Anticommuting sets for the Ising model in a tilted field on an infinite comb

Each site has a spin ½ with Pauli matrices X, Y, Z, and a string is a product of these. H is the sum of h over all shifts of the site numbers by multiples of 2. Enclose the ground-state energy per cell, e₀, for
  (a) h = −3Z₁Z₂ + Z₁Z₃ − 2X₁ − 2X₂ − Z₁ − 2Z₂
  (b) h = Z₁Z₂ + Z₁Z₃ − 2X₁ − 3X₂ − Z₁ − Z₂
  (c) h = −2Z₁Z₂ − Z₁Z₃ − X₁ − X₂ − 2Z₁ − 2Z₂

Bounds are rounded outwards (lower ones down, upper ones up). Percentages come from the rounded numbers as printed.

(a) Giving each term its own lowest eigenvalue, e₀ ≥ −11. After averaging the state over shifts, a string and its shifts have the same mean. These terms anticommute:
  Z₁Z₂ with X₁, X₂
  Z₁Z₃ with X₁, X₃
  X₁ with Z₁
  X₂ with Z₂
A sum Σ aP of mutually anticommuting strings squares to Σ a², so it is at least −√(Σ a²). Splitting the terms into such groups,
  −2X₁ − 3Z₁Z₂ ≥ −√(4 + 9) = −√13
  −2X₂ − 2Z₂ ≥ −√(4 + 4) = −2√2
  −Z₁ + Z₁Z₃ ≥ −2 (term by term)
and e₀ ≥ −2 − 2√2 − √13 ≥ −8.4340.

Putting a = ⟨P⟩ gives Σ⟨P⟩² ≤ 1 on any such set. These inequalities can be added with weights, even where the sets overlap. The weighted sets
  2 × {X₁, Z₁}
  4 × {X₂, Z₂}
  3 × {Z₁Z₂, X₁}
  3 × {Z₁Z₂, X₂}
  2 × {Z₁Z₃, X₁}
add up to 6⟨Z₁Z₂⟩² + 2⟨Z₁Z₃⟩² + 7⟨X₁⟩² + 7⟨X₂⟩² + 2⟨Z₁⟩² + 4⟨Z₂⟩² ≤ 14. By Cauchy–Schwarz, with each squared coupling divided by its coefficient in that sum,
  ⟨h⟩² ≤ 14·(9/6 + 1/2 + 4/7 + 4/7 + 1/2 + 4/4) = 65,
so e₀ ≥ −√65 ≥ −8.0623.

For an upper bound, take the state (unnormalized, with Z = 1 on ↑), repeated every two sites:
  5|↑↑⟩ + |↑↓⟩ + 2|↓↑⟩ + |↓↓⟩ on sites 1 and 2, with ⟨X₁⟩ = 22/31, ⟨Z₁⟩ = ⟨Z₁Z₂⟩ = 21/31, ⟨X₂⟩ = 14/31, ⟨Z₂⟩ = 27/31
A term's mean is the product of its parts' means in the blocks. This gives ⟨h⟩ = −3·(21/31) + (21/31)·(21/31) − 2·(22/31) − 2·(14/31) − 21/31 − 2·(27/31) = −6069/961 ≤ −6.3152.

Hence −8.0623 ≤ e₀ ≤ −6.3152, a gap of 28% of the trial energy's depth below the spectrum's mean (at 0). A ring of 12 sites gives −6.369 (uncertified).

(b) Term by term, e₀ ≥ −9. Grouping the terms,
  −2X₁ − Z₁ ≥ −√(4 + 1) = −√5
  −3X₂ − Z₂ ≥ −√(9 + 1) = −√10
  Z₁Z₂ + Z₁Z₃ ≥ −2 (term by term)
and e₀ ≥ −2 − √5 − √10 ≥ −7.3984.

The weighted sets
  3 × {X₁, Z₁}
  4 × {X₂, Z₂}
  4 × {Z₁Z₂, X₂}
  3 × {Z₁Z₃, X₁}
add up to 4⟨Z₁Z₂⟩² + 3⟨Z₁Z₃⟩² + 6⟨X₁⟩² + 8⟨X₂⟩² + 3⟨Z₁⟩² + 4⟨Z₂⟩² ≤ 14. By Cauchy–Schwarz,
  ⟨h⟩² ≤ 14·(1/4 + 1/3 + 4/6 + 9/8 + 1/3 + 1/4) = 497/12,
so e₀ ≥ −6.4356.

For an upper bound, take the state, repeated every two sites:
  3|↑↑⟩ + 3|↑↓⟩ + 3|↓↑⟩ + 2|↓↓⟩ on sites 1 and 2, with ⟨X₁⟩ = ⟨X₂⟩ = 30/31, ⟨Z₁⟩ = ⟨Z₂⟩ = 5/31, ⟨Z₁Z₂⟩ = −5/31
This gives ⟨h⟩ = −5/31 + (5/31)·(5/31) − 2·(30/31) − 3·(30/31) − 5/31 − 5/31 = −5090/961 ≤ −5.2965.

Hence −6.4356 ≤ e₀ ≤ −5.2965, a gap of 22% of the trial energy's depth below the spectrum's mean (at 0). A ring of 12 sites gives −5.432.

(c) Term by term, e₀ ≥ −9. Grouping the terms,
  −X₁ − 2Z₁ ≥ −√(1 + 4) = −√5
  −X₂ − 2Z₂ ≥ −√(1 + 4) = −√5
  −2Z₁Z₂ − Z₁Z₃ ≥ −3 (term by term)
and e₀ ≥ −3 − 2√5 ≥ −7.4722.

The weighted sets
  4 × {X₁, Z₁}
  4 × {X₂, Z₂}
  1 × {Z₁Z₂, X₁}
  3 × {Z₁Z₂, X₂}
  2 × {Z₁Z₃, X₁}
add up to 4⟨Z₁Z₂⟩² + 2⟨Z₁Z₃⟩² + 7⟨X₁⟩² + 7⟨X₂⟩² + 4⟨Z₁⟩² + 4⟨Z₂⟩² ≤ 14. By Cauchy–Schwarz,
  ⟨h⟩² ≤ 14·(4/4 + 1/2 + 1/7 + 1/7 + 4/4 + 4/4) = 53,
so e₀ ≥ −√53 ≥ −7.2802.

For an upper bound, start from the uniform mixture with Z₁ = Z₁Z₂ = 1, repeated every two sites. With c = cos θ and s = sin θ, U = exp(iθG/2) has U†PU = cP + i·sPG if P anticommutes with G. Apply U, with all its repeats, in turn for
  G = Z₁Y₂, c₁ = 24/25, s₁ = −7/25
  G = Y₁, c₂ = 40/41, s₂ = −9/41
Only products of the fixed strings have nonzero means in the starting state, so ⟨Z₁Z₂⟩ = c₁c₂ = 192/205, ⟨Z₁Z₃⟩ = c₂² = 1600/1681, ⟨X₁⟩ = −s₂ = 9/41, ⟨X₂⟩ = −s₁ = 7/25, ⟨Z₁⟩ = c₂ = 40/41, ⟨Z₂⟩ = c₁ = 24/25. This gives ⟨h⟩ = −2·(192/205) − 1600/1681 − 9/41 − 7/25 − 2·(40/41) − 2·(24/25) ≤ −7.1957.

Hence −7.2802 ≤ e₀ ≤ −7.1957, a gap of 1.2% of the trial energy's depth below the spectrum's mean (at 0). A ring of 12 sites gives −7.207.